Building a superpotential for the field of an exponential charge, one function at a time

In the continuum in three dimensions, H = −½∇² + V(r) in atomic units, with V(r) = −1/r + (1/r + 3)e^(−6r). Bound the lowest level E with ℓ = 0 and with ℓ = 1 by factorizing H. Errors are relative to the binding energy.

Bounds are rounded outwards (lower ones down, upper ones up). Errors come from the printed numbers, unless stated otherwise.

For ℓ = 0 and any φ(r), let A = d/dr − 1/r + φ. On reduced radial functions H = ½A†A + L, where L = V + ½(φ′ + 2φ/r − φ²), so E ≥ inf L (Barta), as A†A ≥ 0. If the solution of Au = 0 has a finite norm and energy, it gives the upper bound ⟨L⟩. Maximizing inf L is a convex problem. Of 27 candidate terms, each step adds the one that does best and can be rounded and proved in interval arithmetic, with near ties going to the shorter formula. A few of the others, picked by rank, are compared with it, using unrounded and uncertified optima. The tables give each step's bounds, L at a few radii, and the time to round and prove the lower bound. Errors are measured from the middle of the node count's interval.

1. Alone, r/√(0.25 + r²) leaves an error of 2.9%. Using a constant instead would make it 6.4 times as large, and using r/(1 + r²) instead would make it 12 times as large. With φ = 0.9r/√(0.25 + r²), L = −1/r + 1.35/√(0.25 + r²) − 0.405r²/(0.25 + r²) − 0.45r²/(0.25 + r²)^(3/2) + e^(−6r)/r + 3e^(−6r) ≥ −0.434, tightest at r ≈ 1.5. Here u = r exp(−0.9√(0.25 + r²)).
2. Adding r/√(4 + r²) removes 67% of the error. That gain would be 83% as large with r e^(−0.2r), under 1% with 1/√r and under 1% with a constant. With φ = 0.84r/√(0.25 + r²) + 0.0724r/√(4 + r²), L = −1/r + 1.26/√(0.25 + r²) + 0.1086/√(4 + r²) − 0.3528r²/(0.25 + r²) − 0.060816r²/√(1 + 4.25r² + r⁴) − 0.00262088r²/(4 + r²) − 0.42r²/(0.25 + r²)^(3/2) − 0.0362r²/(4 + r²)^(3/2) + e^(−6r)/r + 3e^(−6r) ≥ −0.4257, tightest at r ≈ 0, 0.92 and 4.0. Here u = r exp(−0.0724√(4 + r²) − 0.84√(0.25 + r²)).
3. Adding r e^(−r) removes 17% of the error. That gain would be 68% as large with r e^(−0.25r²), under 1% with 1/√r and under 1% with a constant. With φ = 0.82r/√(0.25 + r²) + 0.085r/√(4 + r²) + 0.035r e^(−r), φ′ = 1.64/(1 + 4r²)^(3/2) + 0.34/(4 + r²)^(3/2) + 0.035(1 − r)e^(−r) and L ≥ −0.425, tightest at r ≈ 0.99 and 2.3.
4. Adding r/(25 + r²) removes 63% of the error. That gain would be 82% as large with r e^(−0.2r). With φ = 0.6r/√(0.25 + r²) − 0.39r/√(4 + r²) + 0.4886r e^(−r) + 6.106r/(25 + r²), φ′ = 1.2/(1 + 4r²)^(3/2) − 1.56/(4 + r²)^(3/2) + 0.4886(1 − r)e^(−r) − 6.106(5 + r)(r − 5)/(25 + r²)² and L ≥ −0.4229, tightest at r ≈ 0.078, 1.4 and 3.2.

A validated node count gives −0.4216482 < E < −0.4216481.
step | lower | error | upper | error | L(0.2) | L(0.83) | L(1.6) | L(2.7) | L(5) | time
1 | −0.434 | 2.9% | −0.42138 | 0.064% | −0.255 | −0.421 | −0.433 | −0.429 | −0.421 | 30 ms
2 | −0.4257 | 0.96% | −0.421613 | 0.0083% | −0.3553 | −0.4251 | −0.4232 | −0.4249 | −0.4254 | 70 ms
3 | −0.425 | 0.79% | −0.421617 | 0.0074% | −0.3589 | −0.4239 | −0.4243 | −0.4247 | −0.4208 | 0.1 s
4 | −0.4229 | 0.30% | −0.421620 | 0.0067% | −0.4096 | −0.4226 | −0.4227 | −0.4225 | −0.4101 | 0.1 s

Refitting without one term multiplies the final unrounded error by 24 (r/√(0.25 + r²)), 2.3 (r/√(4 + r²)), 3.2 (r e^(−r)) and 2.8 (r/(25 + r²)). At step 4 the dual optimum (uncertified), the lowest-energy distribution that these terms can't rule out, puts probabilities 0.049, 0.668 and 0.283 at r ≈ 0.0857, 1.27 and 3.23. Its ⟨r⟩ ≈ 1.77 and ⟨V⟩ ≈ −0.754 compare with the true 1.77 and −0.753.

For ℓ = 1, L = V + ½(φ′ + 4φ/r − φ²).

1. Alone, a constant leaves an error of 0.22%. Using 1/(20 + r) instead would make it 40 times as large, and using e^(−0.05r) instead would make it 47 times as large. With φ = 0.5, L = −0.125 + e^(−6r)/r + 3e^(−6r) ≥ −0.125, tightest at r = ∞. Here u = r² exp(−0.5r).

A validated node count gives −0.1247301 < E < −0.1247300.
step | lower | error | upper | error | L(1) | L(2.8) | L(4.7) | L(7.3) | L(10) | time
1 | −0.125 | 0.22% | −0.124717 | 0.010% | −0.11508 | −0.12500 | −0.12500 | −0.12500 | −0.12500 | 7 ms

These factorizations alone put the excitation energy between 0.2966 and 0.2982.